Moment hierarchy for the spin-1/2 Heisenberg model on a planar tiling (3⁸; 3².4; 3².4.3².4.3².4.3².4), J = (1, 1, 1)

Spins 1/2 sit on an infinite planar tiling with the polygons (3⁸; 3².4; 3².4.3².4.3².4.3².4) around its vertices. Its 2D cell has six sites (A, B, C1 to C4), and B(1,0) is B shifted by (1,0) cells. Each cell's 16 bonds form three symmetry classes:
class 1, J₁ = 1: A–B, A–B(1,0), A–B(0,−1), A–B(1,−1) (making a connected net)
class 2, J₂ = 1: A–C1, A–C1(1,0), A–C2, A–C2(1,0), A–C3, A–C3(0,−1), A–C4, A–C4(0,−1) (making a connected net)
class 3, J₃ = 1: B–C1(0,1), B–C2, B–C3, B–C4(−1,0) (making four-arm stars)
H = Σ J Sᵢ·Sⱼ counts each bond once, with ħ = 1. Bound the ground-state energy per site, e.

Bounds and proved ranges are rounded outwards (lower ends down, upper ends up), and a tiny safety margin can shift even round values. Gaps and percentages come from the printed numbers.

Let c₁, c₂, c₃ be the means of ⟨S·S⟩ over each class. Then e = (2/3)c₁ + (4/3)c₂ + (2/3)c₃. Adding angular momenta shows 8c₂ ≥ −5/2 on an eight-arm star and c₁ + c₂ + c₃ ≥ −3/4 on a triangle (A, B, C3). Multiplying by 1/12 and 2/3 and summing gives e ≥ −0.7084.

Any state bounds e from above. These repeat a unit along the given cell vectors, perhaps with commuting or disjoint gates on top, so that interval arithmetic can evaluate them on the infinite lattice.
optimized unit | repeated by | e ≤
six unentangled spins | (1,0) (0,1) | −0.375 + 10⁻⁶
six spins with 16 commuting gates exp(−iθSᶻSᶻ), one a bond, in local axes | (1,0) (0,1) | −0.4996
one 12-site cluster | (1,1) (1,−1) | −0.4947
one 16-site and two 1-site clusters joined by three 4-site gates | (1,1) (1,−2) | −0.5214

The matrix ⟨P†Q⟩ over any list of operators is positive semidefinite in every state. A ground state averaged over symmetries keeps its energy, so entries can be equated under translations and 8 point operations, and many vanish or coincide by spin symmetries and time reversal. Optimizing over the remaining entries, or moments, is a semidefinite program, whose dual certificate is verified in interval arithmetic. Lists are centred on A, B and C1, with 1 included, and reach is the sum of an operator's sites' distances from the centre, in bonds. For example, with A, B, C1 as sites 0 to 2, the matrix's real part, summed over components, includes
P \ Q | S₀ | S₁ | S₂ | iS₀×S₁ | iS₀×S₂
S₀ | 3/4 | c₁ | c₂ | −c₁ | −c₂
S₁ | c₁ | 3/4 | ⟨S₁·S₂⟩ | c₁ | 0
S₂ | c₂ | ⟨S₁·S₂⟩ | 3/4 | 0 | c₂
iS₀×S₁ | −c₁ | c₁ | 0 | 3/8 − (1/2)c₁ | (1/2)⟨S₁·S₂⟩
iS₀×S₂ | −c₂ | 0 | c₂ | (1/2)⟨S₁·S₂⟩ | 3/8 − (1/2)c₂

rung | operators added (how many at each centre) | moments | e ≥ | relative gap to −0.5214 | uncertified c₁, c₂, c₃ | seconds
1 | Sᵢ to reach 1 (13+9+4) | 18 | −1.1251 | 116% | −0.19, −0.66, −0.19 | <0.1
2 | Sᵢ to reach 2 (29+37+25) | 59 | −1.1251 | 116% | −0.19, −0.66, −0.19 | <0.1
3 | Sᵢ·Sⱼ on bonds to reach 3 (48+52+30) | 204 | −0.7553 | 45% | −0.02, −0.43, −0.25 | <0.1
4 | Sᵢ×Sⱼ on bonds to reach 2 (20+16+5) | 250 | −0.6087 | 17% | −0.04, −0.29, −0.29 | 0.1
5 | rank-2 SᵢSⱼ on bonds to reach 2 (20+16+5) | 250 | −0.6087 | 17% | −0.04, −0.29, −0.29 | 0.1
6 | products of spins two steps apart to reach 2 (222+144+66) | 1351 | −0.5599 | 7.4% | 0.02, −0.27, −0.32 | 1
7 | Sᵢ to reach 3 (73+61+52); Sᵢ×Sⱼ on bonds to reach 3 (48+52+30); rank-2 SᵢSⱼ on bonds to reach 3 (48+52+30); three-spin products to reach 3 (392+288+116) | 4427 | −0.5446 | 4.4% | 0.06, −0.27, −0.34 | 33
Rank 2 is the symmetric traceless part of the tensor product, and pairs two steps apart get all three products. Three-spin products live on connected triples, as Sᵢ(Sⱼ·Sₖ) and Sᵢ·(Sⱼ×Sₖ). The levels of an eight-arm star require 8c₂ ≥ −2.5, but rungs 1, 2 and 3 have −5.28, −5.28 and −3.44. Rung 4 has −2.32.

Starting from rung 6's −0.5599, each group of operators is either dropped or extended by one shell, and the extensions' gains were used to choose rung 7:
operators | e ≥ if dropped | next reach (how many) | moments | e ≥ if extended
Sᵢ | −0.5626 | 3 (73+61+52) | 1413 | −0.5580
Sᵢ·Sⱼ on bonds | −0.5622 | 4 (64+72+49) | 1616 | −0.5598
Sᵢ×Sⱼ on bonds | −0.5624 | 3 (48+52+30) | 2041 | −0.5577
rank-2 SᵢSⱼ on bonds | −0.5599 | 3 (48+52+30) | 2041 | −0.5599
products of spins two steps apart | −0.6087 | not run | – | –
three-spin products | absent | 2 (264+112+12) | 1351 | −0.5488
Dropping products of spins two steps apart costs most, 0.0488 or 127% of that rung's gap. Of the extensions that were run, that of three-spin products gains most, 0.0111 or 29% of that rung's gap. Adding Sᵢ·Sⱼ on bonds gained 0.3698 at first, but only 0.0023 of that is lost by dropping them now.

Rung 7 raises the −0.7084 worked out above to −0.5446, with a separate certificate that isn't printed. So −0.5446 ≤ e ≤ −0.5214, which is 0.1464 to 0.1696 below the unentangled state's −0.375. Minimizing and maximizing a mean under rung 6 and e ≤ −0.5214 bounds it too.
symmetry-averaged mean | rung 7, uncertified | best trial state | proved range
c₁ | 0.056 | 0.089 | −0.196 to 0.190
c₂ | −0.268 | −0.260 | −0.303 to −0.191
c₃ | −0.338 | −0.352 | −0.375 to −0.094
S·S on A–C1(0,1) (2 steps) | −0.138 | not run | −0.250 to 0.099
S·S on A–A(1,0) (2 steps) | 0.177 | not run | ≥ −0.048
S·S on A–C1(0,−1) (3 steps) | −0.169 | not run | ≥ −0.386
S·S on A–C1(−1,0) (3 steps) | −0.169 | not run | not run
S·S on A–C1(0,2) (4 steps) | −0.136 | not run | not run

At other values of the spin S, rung 6 and a state with commuting gates, its repeating unit and angles chosen afresh for each row, give these bounds, beside the rung's uncertified means, all divided by S²:
S | e/S² ≥ | e/S² ≤ | relative gap | c₁ | c₂ | c₃ | S·S on A–C1(0,1)
1 | −1.8710 | −1.7132 | 9.2% | −0.04 | −0.95 | −0.87 | −0.70
3/2 | −1.7431 | −1.6369 | 6.5% | −0.11 | −0.91 | −0.69 | −0.74
2 | −1.6794 | −1.6011 | 4.9% | −0.14 | −0.89 | −0.59 | −0.77
5/2 | −1.6415 | −1.5802 | 3.9% | −0.16 | −0.89 | −0.53 | −0.79
3 | −1.6165 | −1.5665 | 3.2% | −0.18 | −0.88 | −0.48 | −0.80